A moment bootstrap for the t–J model on a chain with four-rings and four sites per cell at n = 3/8

Spin-½ electrons move on an infinite one-dimensional lattice with sites A, B, C and D in each cell, and the operators c are projected so that no site is doubly occupied. Each cell's bonds, with the far end's cell offset in brackets, are of five types:
  α: A–B, C–D(1)
  β: A–D
  γ: B–C
  δ: A–D(1)
  ζ: D–A(1)
Coordination numbers are 4 for A and D, and 2 for B and C.

  H = Σ_bonds [−t T_ij + J(S_i·S_j − (1/4) n_i n_j)],

with T_ij = Σ_σ (c†_iσ c_jσ + h.c.), n_i = n_i↑ + n_i↓ and S_i the spin at i. Here t = 1 and J = 0.3. There are n = 3/8 electrons per site, or 3/2 per cell, and e is the ground-state energy per site. Which families of operators raise the lower bound on e most?

Bounds on e are rounded outwards (lower ones down, upper ones up). Gaps and percentages come from the rounded bounds.

For any operators O_a, the matrix ⟨O_a† O_b⟩ is positive semidefinite. The expectation values (moments) of a ground state averaged over the symmetries of H obey this. So the least energy of all symmetric moments that do, and that have the given density, is a lower bound, which a sum of squares certifies. Sites are named by position, so B1 is site B of cell 1. The equations of motion
  [c↑(A1), H] = −[c↑(D0) + c↑(B1) + c↑(D1) + c↑(D2)] − 0.075 [n(D0) + n(B1) + n(D1) + n(D2)] c↑(A1) + 0.15([S(D0) + S(B1) + S(D1) + S(D2)]·σ c(A1))↑ + 0.5 n(A1) [c↑(D0) + c↑(B1) + c↑(D1) + c↑(D2)] − (S(A1)·σ [c(D0) + c(B1) + c(D1) + c(D2)])↑,
  [c↑(B0), H] = −[c↑(A0) + c↑(C0)] − 0.075 [n(A0) + n(C0)] c↑(B0) + 0.15([S(A0) + S(C0)]·σ c(B0))↑ + 0.5 n(B0) [c↑(A0) + c↑(C0)] − (S(B0)·σ [c(A0) + c(C0)])↑
suggest which O to try, with σ the Pauli matrices.

Positive density matrices on single bonds, kept throughout, give e ≥ −1.2286. At that optimum the amplitudes g = ⟨c†_i↑ c_j↑⟩ around site A have Σg² = 0.177² + 3 × 0.250² ≈ 0.219, above Pauli's limit ⟨n↑⟩(1 − ⟨n↑⟩) = 0.250 × 0.750 ≈ 0.188. Operators are taken from windows: those of radius 0 to 3, counted in bonds, around the site B0 hold 1, 3, 6 and 12 sites. Taking as O every c_i and c†_i in the largest window gives −0.9532. That optimum has Σg² = 0.170² + 0.111² + 0.185² + 0.135² ≈ 0.094. The site is empty, spin up or spin down with probabilities 0.535, 0.2325 and 0.2325, and Cauchy–Schwarz limits Σg² to 0.535 × 0.2325 ≈ 0.124. With windows of radius 0, 1, 2 and 3 this bound is −1.2286, −1.2286, −0.9952 and −0.9532.

Upper bounds come from trial states. Uncorrelated sites, filled at random, have energy about −0.0158. A Fermi sea with one fixed spin direction on each site (a net spin of 0.19 per site) gives e ≤ −0.6606. Matrix-product states of bond dimension 16, 40 and 100 give e ≤ −0.7479, −0.7561 and −0.7588. A gap is the distance from a lower bound to −0.7588, relative to the energy −0.0158 + 0.7588 = 0.7430 gained over the uncorrelated sites.

Each round now tries every remaining family and keeps the best. One-site operators fill the window of radius 3, and the others that of radius 2, which has 6 bonds. Here a pair i, j is a bond; a triple i, j, k is any three connected sites; l is two bonds from i; ñ_i = n_i − 2/3. Adjoints and all spin components are included. The 4-site ρ is the density matrix of the sites A0 B0 C0 D1 and A0 D0 A1 D1. A ground state also has ⟨[H, O]⟩ = 0, which is tried for number-conserving O of low degree whose equation needs no new moments. Trials above a size limit were skipped. Each entry is the rise of the rounded lower bound, in percent of the distance 0.1944 from −0.9532 to the upper bound, and 0 stands for anything under 0.05.
family | new moments at first | round 1 | round 2 | round 3 | round 4
{n_i, S_i, c†_i c_j} | 166 | 28.8 | 4.0 | 0 | not tried
c_i c_j | 26 | 0.1 | 0 | 0 | 0
ñ_i c_j | 109 | 25.6 | 4.5 | 0.8 | not tried
S_i c_j | 136 | 64.3 | kept | kept | kept
S_i S_j | 27 | 0 | 0 | 0 | 0
c†_i c_j c_k | 718 | 53.8 | 9.0 | kept | kept
ñ_i c_l | 142 | 4.6 | 0.8 | 0.6 | not tried
S_i c_l | 196 | 12.0 | 5.3 | 1.2 | kept
4-site ρ | 108 | 22.2 | 2.5 | 0.4 | 0.4
⟨[H, O]⟩ = 0 | 0 | no equations | no equations | 0 | 0.1
Most of what c†_i c_j c_k offered in round 1 is also supplied by S_i c_j. Most of what {n_i, S_i, c†_i c_j} offered in round 1 is also supplied by S_i c_j.

In the ladder each row adds to those above it. The last columns are some uncertified means at one optimum. Sums and limits use their unrounded values.
added | moments | largest matrix | seconds for this solve alone | lower bound | gap | T_ij on α | T_ij on β | T_ij on γ | T_ij on δ | T_ij on ζ | Σg² | its Cauchy–Schwarz limit
bonds only | 17 | 2 | <0.1 | −1.2286 | 63% | 0.707 | 1.000 | 0.500 | 1.000 | 1.000 | 0.219 | 0.125
c_i | 40 | 12 | <0.1 | −0.9532 | 26% | 0.681 | 0.444 | 0.551 | 0.740 | 0.539 | 0.094 | 0.124
S_i c_j | 176 | 24 | <0.1 | −0.8282 | 9.3% | 0.602 | 0.455 | 0.621 | 0.481 | 0.440 | 0.062 | 0.122
c†_i c_j c_k | 934 | 78 | 1 | −0.8108 | 7.0% | 0.572 | 0.459 | 0.597 | 0.474 | 0.461 | 0.061 | 0.122
S_i c_l | 1220 | 92 | 2 | −0.8085 | 6.7% | 0.571 | 0.456 | 0.592 | 0.477 | 0.464 | 0.061 | 0.122
4-site ρ | 1254 | 92 | 3 | −0.8077 | 6.6% | 0.569 | 0.452 | 0.595 | 0.478 | 0.465 | 0.061 | 0.122

From the bound −0.8077 after round 4, leaving out c_i costs 0.1167; S_i c_j costs 0.0104; c†_i c_j c_k costs 0.0074; S_i c_l costs 0.0023; 4-site ρ costs 0.0008.

The gap 0.0489 of the best bound splits among the terms of H by the difference of their uncertified means:
term | coefficient per site | mean in the bound | in the best trial state | part of the gap
T_ij on α bonds | −0.5 | 0.569 | 0.526 | 0.022
T_ij on β bonds | −0.25 | 0.452 | 0.436 | 0.004
T_ij on γ bonds | −0.25 | 0.595 | 0.610 | −0.004
T_ij on δ bonds | −0.25 | 0.478 | 0.466 | 0.003
T_ij on ζ bonds | −0.25 | 0.465 | 0.373 | 0.023
S_i·S_j on ζ bonds | 0.075 | −0.026 | −0.016 | 0.001
Nine smaller terms, not listed, make up −0.00006.

Result: −0.8077 ≤ e ≤ −0.7588, a gap of 6.6%. The best mean-field energy found, −0.6606, is too high by 0.0982 to 0.1471.